Seven quantum particles joined as a network of 7 bonds: bounds from springs

Seven distinguishable particles of mass 1 move in the three-dimensional continuum at zero total momentum. They are bonded along 12, 15, 23, 25, 34, 56, 67, and H = Σpᵢ²/2mᵢ + Σ_bonds v(r), with ħ = 1. Bound the ground-state energy E for v = −1/r and v = r.

Bounds are rounded outwards (lower ones down, upper ones up), and the constants in their formulas in the safe direction. Percentages come from the printed numbers.

If the kinetic energy is at least Σap², with each p conjugate to its bond, then E is at least the sum of the lowest levels e(a) of ap² + v. The naive split divides each particle's 1/2m equally among its bonds. Any springs kr²/2 on the bonds give a split that wastes nothing: if their ground state has ⟨r²⟩ = (3/2)D on a bond, then a = kD²/2 and p = Σₗ⟨rₗ·r⟩pₗ/⟨r²⟩ (optimized Hall–Post). In the tables D, a and e are rounded down in turn, and sums count each bond of a row. For k = 1 the normal modes' z = ω² solve (z³ − 7z² + 12z − 3)(z³ − 7z² + 14z − 7) = 0, and are 0.300, 0.753, 2.24, 2.45, 3.80, 4.46, so Σω = ΣD ≈ 8.54.
bonds | naive a | D | a
12, 15 | 1/4 + 1/6 = 5/12 | 1.117776 | 0.624711
23, 56 | 1/6 + 1/4 = 5/12 | 1.258435 | 0.791829
25 | 1/6 + 1/6 = 1/3 | 1.073990 | 0.576727
34, 67 | 1/4 + 1/2 = 3/4 | 1.355647 | 0.918889

For v = −1/r, scaling gives e(a) = −0.25/a. The best springs obey k ∝ 1/D^(3/2), solved by iteration (0.05 s) and rounded.
bond | naive e | e at k = 1 | tuned k | D | a | e
12 (×2) | −0.6000 | −0.4002 | 0.94 | 1.1599 | 0.6323 | −0.3954
23 (×2) | −0.6000 | −0.3158 | 0.52 | 1.7249 | 0.7735 | −0.3233
25 | −0.7500 | −0.4335 | 1 | 1.1139 | 0.6203 | −0.4031
34 (×2) | −0.3334 | −0.2721 | 0.33 | 2.3271 | 0.8935 | −0.2798
Summing over bonds gives E ≥ −3.8168 (naive), −2.4097 (k = 1) and −2.4001 (tuned k). Parabolas α + 0.0461 kr²/2 that touch v lie above it, so envelope theory gives Σα + (3/2)Σω ≤ −3.1999 + 9.9368 × √0.0461, and E ≤ −1.0663. A Gaussian with variances sD has ⟨H⟩ ≤ 2.4842/s − 4.4987/√s, so E ≤ −2.0367 at s = 1.22. Write it as exp(−ρ²/4s). Any function of this hyperradius ρ sees at most −0.55205∇² − 18.277/ρ in 18 dimensions, the operator that reproduces those terms, so E ≤ −2.0937.
Thus −2.4001 ≤ E ≤ −2.0937. Relative to the best upper bound, the three splits fall short by 82%, 15% and 15%, and the envelope misses by 49%. Tuning the springs closes 3% of the gap left at k = 1.

For v = r, scaling gives e(a) ≥ 2.3381 a^(1/3). The best springs obey k ∝ 1/√D, solved by iteration (0.06 s) and rounded.
bond | naive e | e at k = 1 | tuned k | D | a | e
12 (×2) | 1.746 | 1.99873 | 0.98 | 1.129195 | 0.624789 | 1.99882
23 (×2) | 1.746 | 2.16308 | 0.91 | 1.317006 | 0.789199 | 2.16068
25 | 1.621 | 1.94619 | 1 | 1.082142 | 0.585515 | 1.95603
34 (×2) | 2.124 | 2.27309 | 0.86 | 1.459478 | 0.915932 | 2.27065
Summing over bonds gives E ≥ 12.853 (naive), 14.81599 (k = 1) and 14.81633 (tuned k). Parabolas α + 0.723 kr²/2 that touch v lie above it, so envelope theory gives Σα + (3/2)Σω ≤ 5.232 + 12.304 × √0.723, and E ≤ 15.695. A Gaussian with variances sD has ⟨H⟩ ≤ 3.0760/s + 12.570 √s, so E ≤ 14.859 at s = 0.621. Functions of its hyperradius see at most −0.68356∇² + 3.0042 ρ in 18 dimensions, so E ≤ 14.850.
Thus 14.81633 ≤ E ≤ 14.850. Relative to the best upper bound, the three splits fall short by 13%, 0.23% and 0.23%, and the envelope misses by 5.7%. Tuning the springs closes under 1% of the gap left at k = 1.